The Jordan–Wigner solution of an XY model with three-spin terms on an open chain of five sites

Each site has a spin ½ with Pauli matrices X, Y, Z, and a string is a product of these. Enclose the lowest eigenvalue E₀ of
  (a) H = −2X₁X₂ + 2X₂X₃ + 2X₃X₄ − 2X₄X₅ − 3Y₁Y₂ − 2Y₂Y₃ − 2Y₃Y₄ − 3Y₄Y₅ + 2X₁Z₂X₃ − X₂Z₃X₄ + 2X₃Z₄X₅
  (b) H = −3X₁X₂ − X₂X₃ + X₃X₄ − 3X₄X₅ + Y₁Y₂ − Y₂Y₃ − Y₃Y₄ − Y₄Y₅ − X₁Z₂X₃ + X₂Z₃X₄ + X₃Z₄X₅
  (c) H = X₁X₂ + X₂X₃ + X₃X₄ + X₄X₅ + Y₁Y₂ + Y₂Y₃ + Y₃Y₄ + Y₄Y₅ + X₁Z₂X₃ + X₂Z₃X₄ + X₃Z₄X₅
  (d) H = −X₁X₂ − 3X₂X₃ − 3X₃X₄ − X₄X₅ + 2Y₁Y₂ + 2Y₂Y₃ + 2Y₃Y₄ + 2Y₄Y₅ + 2X₁Z₂X₃ + 2X₂Z₃X₄ + 2X₃Z₄X₅

Bounds, including intermediate ones, are rounded outwards (lower ones down, upper ones up). Percentages come from the rounded numbers as printed.

(a) Let aⱼ = Z₁⋯Zⱼ₋₁Xⱼ and bⱼ = Z₁⋯Zⱼ₋₁Yⱼ, which all anticommute and square to 1. Then X₁X₂ = ia₂b₁, X₂X₃ = ia₃b₂, X₃X₄ = ia₄b₃, X₄X₅ = ia₅b₄, Y₁Y₂ = ia₁b₂, Y₂Y₃ = ia₂b₃, Y₃Y₄ = ia₃b₄, Y₄Y₅ = ia₄b₅, X₁Z₂X₃ = ia₃b₁, X₂Z₃X₄ = ia₄b₂, X₃Z₄X₅ = ia₅b₃. So H = Σ Mⱼₖ iaⱼbₖ. Rotating the a's and the b's separately makes M diagonal, so the levels are Σ ±ε over its singular values ε.

Here M = [[0, −3, 0, 0, 0], [−2, 0, −2, 0, 0], [2, 2, 0, −2, 0], [0, −1, 2, 0, −3], [0, 0, 2, −2, 0]] and MMᵀ = [[9, 0, −6, 3, 0], [0, 8, −4, −4, −4], [−6, −4, 12, −2, 4], [3, −4, −2, 14, 4], [0, −4, 4, 4, 8]], with characteristic polynomial x⁵ − 51x⁴ + 897x³ − 6472x² + 19728x − 20736 = (x − 4)(x⁴ − 47x³ + 709x² − 3636x + 5184). Its roots x = ε² give
  ε² = 4, so ε = 2
  1.52 < ε < 1.53, where x⁴ − 47x³ + 709x² − 3636x + 5184 goes from about 17 to −15
  2.43 < ε < 2.44, where it goes from about −26 to 5.5
  4.35 < ε < 4.36, where it goes from about 10 to −4.5
  4.44 < ε < 4.45, where it goes from about −5.9 to 11
The lowest level is at least −1.53 − 2 − 2.44 − 4.36 − 4.45 = −14.78 and at most −14.740.

So −14.780 ≤ E₀ ≤ −14.740, and the gap 2ε to the next level is at least 3.04. The term-by-term bound, −23, is 56% deeper than this lower bound.

(b) Here M = [[0, 1, 0, 0, 0], [−3, 0, −1, 0, 0], [−1, −1, 0, −1, 0], [0, 1, 1, 0, −1], [0, 0, 1, −3, 0]] and MMᵀ = [[1, 0, −1, 1, 0], [0, 10, 3, −1, −1], [−1, 3, 3, −1, 3], [1, −1, −1, 3, 1], [0, −1, 3, 1, 10]], with characteristic polynomial x⁵ − 27x⁴ + 231x³ − 641x² + 400x = x(x⁴ − 27x³ + 231x² − 641x + 400). Its roots x = ε² give
  ε² = 0, so ε = 0
  0.93 < ε < 0.94, where x⁴ − 27x³ + 231x² − 641x + 400 goes from about 1.5 to −4.1
  1.9 < ε < 1.91, where it goes from about −4.0 to 2.1
  3.34 < ε < 3.35, where it goes from about 0.061 to −0.55
  3.36 < ε < 3.37, where it goes from about −0.47 to 0.35
The lowest level is at least −0.94 − 1.91 − 3.35 − 3.37 = −9.57 and at most −9.530.

So −9.570 ≤ E₀ ≤ −9.530, and a zero mode makes it degenerate. The term-by-term bound, −15, is 57% deeper than this lower bound.

(c) Here M = [[0, 1, 0, 0, 0], [1, 0, 1, 0, 0], [1, 1, 0, 1, 0], [0, 1, 1, 0, 1], [0, 0, 1, 1, 0]] and MMᵀ = [[1, 0, 1, 1, 0], [0, 2, 1, 1, 1], [1, 1, 3, 1, 1], [1, 1, 1, 3, 1], [0, 1, 1, 1, 2]], with characteristic polynomial x⁵ − 11x⁴ + 39x³ − 57x² + 32x − 4 = (x − 2)²(x − 1)(x² − 6x + 1). Its roots x = ε² give
  ε² = 2, so ε = √2, twice
  ε² = 1, so ε = 1
  ε² = 3 − 2√2, so 0.414 < ε < 0.415
  ε² = 3 + 2√2, so 2.414 < ε < 2.415
The lowest level is at least −0.415 − 1 − √2 − √2 − 2.415 = −383/100 − 2√2 ≥ −6.659 and at most −6.656.

So −6.659 ≤ E₀ ≤ −6.656, and the gap 2ε to the next level is at least 0.828. The term-by-term bound, −11, is 65% deeper than this lower bound.

(d) Here M = [[0, 2, 0, 0, 0], [−1, 0, 2, 0, 0], [2, −3, 0, 2, 0], [0, 2, −3, 0, 2], [0, 0, 2, −1, 0]] and MMᵀ = [[4, 0, −6, 4, 0], [0, 5, −2, −6, 4], [−6, −2, 17, −6, −2], [4, −6, −6, 17, −6], [0, 4, −2, −6, 5]], with characteristic polynomial x⁵ − 48x⁴ + 646x³ − 2080x² + 2505x − 1024 = (x − 1)(x⁴ − 47x³ + 599x² − 1481x + 1024). Its roots x = ε² give
  ε² = 1, so ε = 1
  1.18 < ε < 1.19, where x⁴ − 47x³ + 599x² − 1481x + 1024 goes from about 0.063 to −1.5
  1.25 < ε < 1.26, where it goes from about −0.99 to 0.81
  4.2 < ε < 4.21, where it goes from about 132 to −59
  5.13 < ε < 5.14, where it goes from about −78 to 478
The lowest level is at least −1 − 1.19 − 1.26 − 4.21 − 5.14 = −12.8 and at most −12.760.

So −12.800 ≤ E₀ ≤ −12.760, and the gap 2ε to the next level is at least 2. The term-by-term bound, −22, is 72% deeper than this lower bound.